Two-dimensional H in a harmonic wire, odd in z: finding a lower bound with a short, complete proof

An electron moves in the xz plane at distance r from a charge 1 fixed at the origin, and at distance ρ from the z axis. A harmonic trap centred on the origin has frequency 0 along z and 1.5 across. E is the lowest level that is odd in z. In atomic units
  H = −∇²/2 + V, with V = 9ρ²/8 − 1/r.
A large variational calculation gives E ≈ 0.378086 (computed), and the continuum for this symmetry starts at 0.75. The task is to prove a lower bound without a basis set, and to find an upper bound.

The configurations are 0 ≤ ρ ≤ r. The lowest state is unique and has no nodes beyond those that its symmetry forces, so it is χ times a function of r and ρ², where χ = z. As ∇²χ = 0, ∇²(χf) = χΔf, where Δf = ∇²f + 2∇χ·∇f/χ. Then, off the axis,
  |∇r|² = 1, |∇ρ|² = 1, ∇r·∇ρ = ρ/r, Δr = 3/r, Δρ = 0.

The local energy of φ = χ exp(−S) is
  W = Hφ/φ = V + ΔS/2 − |∇S|²/2.
For any state ψ of this form, integration by parts gives ⟨ψ|H − W|ψ⟩ = ∫|∇ψ − ψ∇φ/φ|²/2 ≥ 0, so E ≥ inf W (Barta's inequality). Here S must be finite inside the region. It may have cusps, but no kink across a line, which would add a delta function to W. To be checked by hand, the proof must be short, so allow at most 20 terms in the numerator of W minus a constant, as one fraction in r and ρ. Limits are for ε → 0⁺. Proved bounds are rounded outwards, the window comes from the printed bounds, and its percentage is rounded up.

A beam search adds simple terms to S one at a time, within that limit, with constants sized from the variational calculation. At each step it keeps up to three forms of S, judged by their gap to the computed E and the length of the numerator, and in all it tries about 70. The steps below retrace the winning form, and show in hindsight that all but the last fall short of the final bound. Each new term is compared with others that are picked afterwards, from those that do clearly worse, or from the best few of those that are too long for the search.

Start with S = αr, for which
  W = (3α − 2)/(2r) − α²/2 + 9ρ²/8.
A search over simple configurations finds a few that bound inf W from above.
  At r = ε, ρ = 0 (at the origin, along the axis), εW tends to C₁ = 3α/2 − 1, which must not be negative.
  At r = 1/ε, ρ = 0 (far away, along the axis), W tends to W₁ = −α²/2.
So inf W ≤ W₁ + C₁/2 = −α²/2 + 3α/4 − 1/2 = −7/32 − (4α − 3)²/32. Whatever the coefficients, that is at most −0.21.

Some candidates for a term βf, with all the coefficients optimized (computed):
  f | terms in the numerator | best β | inf W
  rρ²/(1 + r) | 14 | 0.75 | 0.27
  ρ²/(0.5 + ρ²) | 11 | 0.15 | −0.07
  ln(0.5 + ρ²) | 7 | 0.22 | 0.05
  ρ⁴/(1 + r)² | 25 | no gain (meaning under about 1% of what is left to gain)
The winning form has f = rρ²/(1 + r), for which Δf = 2r/(1 + r) + 7ρ²/(r(1 + r)) − 9ρ²/(1 + r)² + 2rρ²/(1 + r)³, so that S = αr + βrρ²/(1 + r) and
  W = (3α − 2)/(2r) + 9ρ²/8 + βr/(1 + r) + 7βρ²/(2r(1 + r)) − 9βρ²/(2(1 + r)²) − 2β²r²ρ²/(1 + r)² + βrρ²/(1 + r)³ − (α + βρ²/(1 + r) − βrρ²/(1 + r)²)²/2 − 2βρ²(α + βρ²/(1 + r) − βrρ²/(1 + r)²)/(1 + r).
A search over simple configurations finds a few that bound inf W from above.
  At r = 1, ρ = 0 (along the axis), W is W₁ = −α²/2 + 3α/2 + β/2 − 1.
  At r = 2, ρ = 0 (along the axis), W is W₂ = −α²/2 + 3α/4 + 2β/3 − 1/2.
  At r = 2, ρ = 2 (perpendicular to the axis), W is W₃ = −α²/2 − 28αβ/9 − 392β²/81 + 3α/4 + 35β/27 + 4.
So inf W ≤ 5W₁/16 + 5W₂/8 + W₃/16 = −α²/2 − 7αβ/36 − 49β²/162 + 63α/64 + 565β/864 − 3/8, which is concave. Whatever the coefficients, that is at most 0.299.

Some candidates for a term γf, with all the coefficients optimized (computed):
  f | terms in the numerator | best γ | inf W
  rρ²/(2 + r) | 26 | −0.68 | 0.314
  ρ²/(1 + r)² | 21 | 0.48 | 0.333
  r² | 16 | no gain
  ρ²/(1 + r) | 15 | 0.29 | 0.333
  ln(1 + r) | 14 | −0.27 | 0.286
The winning form has f = ρ²/(1 + r), for which Δf = 2/(1 + r) − 7ρ²/(r(1 + r)²) + 2ρ²/(1 + r)³, so that S = αr + βrρ²/(1 + r) + γρ²/(1 + r).
A search over simple configurations finds a few that bound inf W from above.
  At r = 1.5, ρ = 1.5 (perpendicular to the axis), W is W₁ = −α²/2 − 54αβ/25 − 21αγ/25 − 1458β²/625 − 1134βγ/625 − 441γ²/1250 + α + 162β/125 − 37γ/125 + 179/96.
  At r = 1, ρ = 0 (along the axis), W is W₂ = −α²/2 + 3α/2 + β/2 + γ/2 − 1.
  At r = 2, ρ = 0 (along the axis), W is W₃ = −α²/2 + 3α/4 + 2β/3 + γ/3 − 1/2.
So inf W ≤ 2W₁/15 + 344W₂/1875 + 427W₃/625 = −α²/2 − 36αβ/125 − 14αγ/125 − 972β²/3125 − 756βγ/3125 − 147γ²/3125 + 6907α/7500 + 18β/25 + 7γ/25 − 24881/90000, which is concave. Whatever the coefficients, that is at most 0.3395.

Some candidates for a term δf, with all the coefficients optimized (computed):
  f | terms in the numerator | best δ | inf W
  ρ⁴/(3 + r²) | 57 | −0.046 | 0.356
  ln(1 + r) | 15 | −0.15 | 0.345
  ρ⁴/(1 + r)² | 28 | −0.056 | 0.356
The winning form has f = ln(1 + r), for which Δf = 3/(r(1 + r)) − 1/(1 + r)², so that S = αr + βrρ²/(1 + r) + γρ²/(1 + r) + δ ln(1 + r).
The optimum has α ≈ 0.817, β ≈ 0.687, γ ≈ 0.293 and δ ≈ −0.150. To leave room to round the coefficients, aim for E ≥ 0.34.

Round the coefficients to fractions one at a time, optimizing the rest again. Repeat with larger denominators, and keep the shortest proof found. With S = 49r/60 + 41rρ²/(60(1 + r)) + 3ρ²/(10(1 + r)) − 3 ln(1 + r)/20,
  ∂S/∂r = 49/60 − 3/(20(1 + r)) + 41ρ²/(60(1 + r)) − 3ρ²/(10(1 + r)²) − 41rρ²/(60(1 + r)²) = (40 + 89r + 49r² + 23ρ²)/(60(1 + r)²)
  ∂S/∂ρ = 3ρ/(5(1 + r)) + 41rρ/(30(1 + r)) = ρ(18 + 41r)/(30(1 + r))
  ΔS = (120 + 432r + 577r² + 161ρ² + 347r³ + 115rρ² + 82r⁴)/(60r(1 + r)³)
Multiply W − 0.34 by D = 7200r(1 + r)⁴, which is positive, one part at a time:
  D(V − 0.34) = −7200 − 31248r − 52992r² − 43488r³ + 8100rρ² − 16992r⁴ + 32400r²ρ² − 2448r⁵ + 48600r³ρ² + 32400r⁴ρ² + 8100r⁵ρ²
  DΔS/2 = 7200 + 33120r + 60540r² + 9660ρ² + 55440r³ + 16560rρ² + 25740r⁴ + 6900r²ρ² + 4920r⁵
  D|∇S|²/2 = r(40 + 89r + 49r² + 23ρ²)² + 4ρ²(1 + r)(18 + 41r)(40 + 89r + 49r² + 23ρ²) + 4rρ²(1 + r)²(18 + 41r)²
    = 1600r + 7120r² + 2880ρ² + 11841r³ + 18984rρ² + 8722r⁴ + 43682r²ρ² + 1656ρ⁴ + 2401r⁵ + 48242r³ρ² + 5957rρ⁴ + 27388r⁴ρ² + 3772r²ρ⁴ + 6724r⁵ρ²
  N = D(W − 0.34) = 272r + 428r² + 6780ρ² + 111r³ + 5676rρ² + 26r⁴ − 4382r²ρ² − 1656ρ⁴ + 71r⁵ + 358r³ρ² − 5957rρ⁴ + 5012r⁴ρ² − 3772r²ρ⁴ + 1376r⁵ρ²
W is lowest near r = 1.5, ρ = 1.5, so try simple squares, including some that are small there, along with factors that can't be negative in any configuration, and choose among them by linear programming:
  N = ρ²(144 + 31r)(7 − 3r²)² + 1067rρ²(2 − r²)² + 14rρ⁴(3 − 2r)²/3 + (276 + 111r + 1656ρ² + 71r³ + 5999rρ² + 3716r²ρ² + 20r³ρ²)(r² − ρ²) + 272r + 152r² + 26r⁴ + 10r²ρ² + 10r⁵ρ² + 4r³ρ⁴/3
In the final forms, every term is a product of squares and of factors that are nonnegative in the allowed ranges, so W ≥ 0.34 everywhere, and E ≥ 0.34.

For an upper bound, try ψ = χP exp(−S), with S = αr and P a polynomial. With the parameters optimized (computed), a constant polynomial gives 0.7500. Add up to three more terms, one at a time, for as long as each closes at least 5% of the gap to the computed E and leaves the working short.
For the first of them, eight candidates are tried. The best, and a few of those that do clearly worse, would give:
  r² − ρ²: 0.5097
  r: 0.6739
  ρ⁴: 0.7079
  r³: 0.6968
Keep r² − ρ².
The other seven are tried for the next term, and are listed in the same way:
  r: 0.5062
  r³: 0.4742
  r⁴: 0.4800
  ρ²: 0.5027
Keep r³.
The other six are tried for the next term, and are listed in the same way:
  r⁴: 0.4741
  r²: 0.4719
  ρ⁴: 0.4490
Keep ρ⁴.

Take S = 5r/3 and P = 17 + 20(r² − ρ²) − 4r³ + ρ⁴. By the variational principle E ≤ ⟨WP² + |∇P|²/2⟩/⟨P²⟩, where ⟨X⟩ is the mean of X with weight |χ|² exp(−2S). Here
  W = V + ΔS/2 − |∇S|²/2 = 3/(2r) − 25/18 + 9ρ²/8
  P² = 289 + 680r² − 680ρ² − 136r³ + 400r⁴ − 800r²ρ² + 434ρ⁴ − 160r⁵ + 160r³ρ² + 16r⁶ + 40r²ρ⁴ − 40ρ⁶ − 8r³ρ⁴ + ρ⁸
  |∇P|²/2 = 800r² − 800ρ² − 480r³ + 480rρ² + 72r⁴ − 48rρ⁴ + 8ρ⁶
Averaged over directions with weight |χ|², ρ² → r²/4, ρ⁴ → r⁴/8, ρ⁶ → 5r⁶/64, ρ⁸ → 7r⁸/128 and ρ¹⁰ → 21r¹⁰/512. The radial integral has the weight r³, with r from 0 to ∞. Every integrand is then a polynomial times an exponential, and ∫rⁿ exp(−kr) = n!/kⁿ⁺¹.
With the exact means, ⟨P²⟩ ≈ 1216.43 and ⟨WP² + |∇P|²/2⟩ ≈ 550.059, which proves E ≤ 0.4522.

Together, 0.34 ≤ E ≤ 0.4522, a window of 0.1122. The continuum for this symmetry starts at 0.75, so the state is bound, and the window is at most 38% of its binding energy.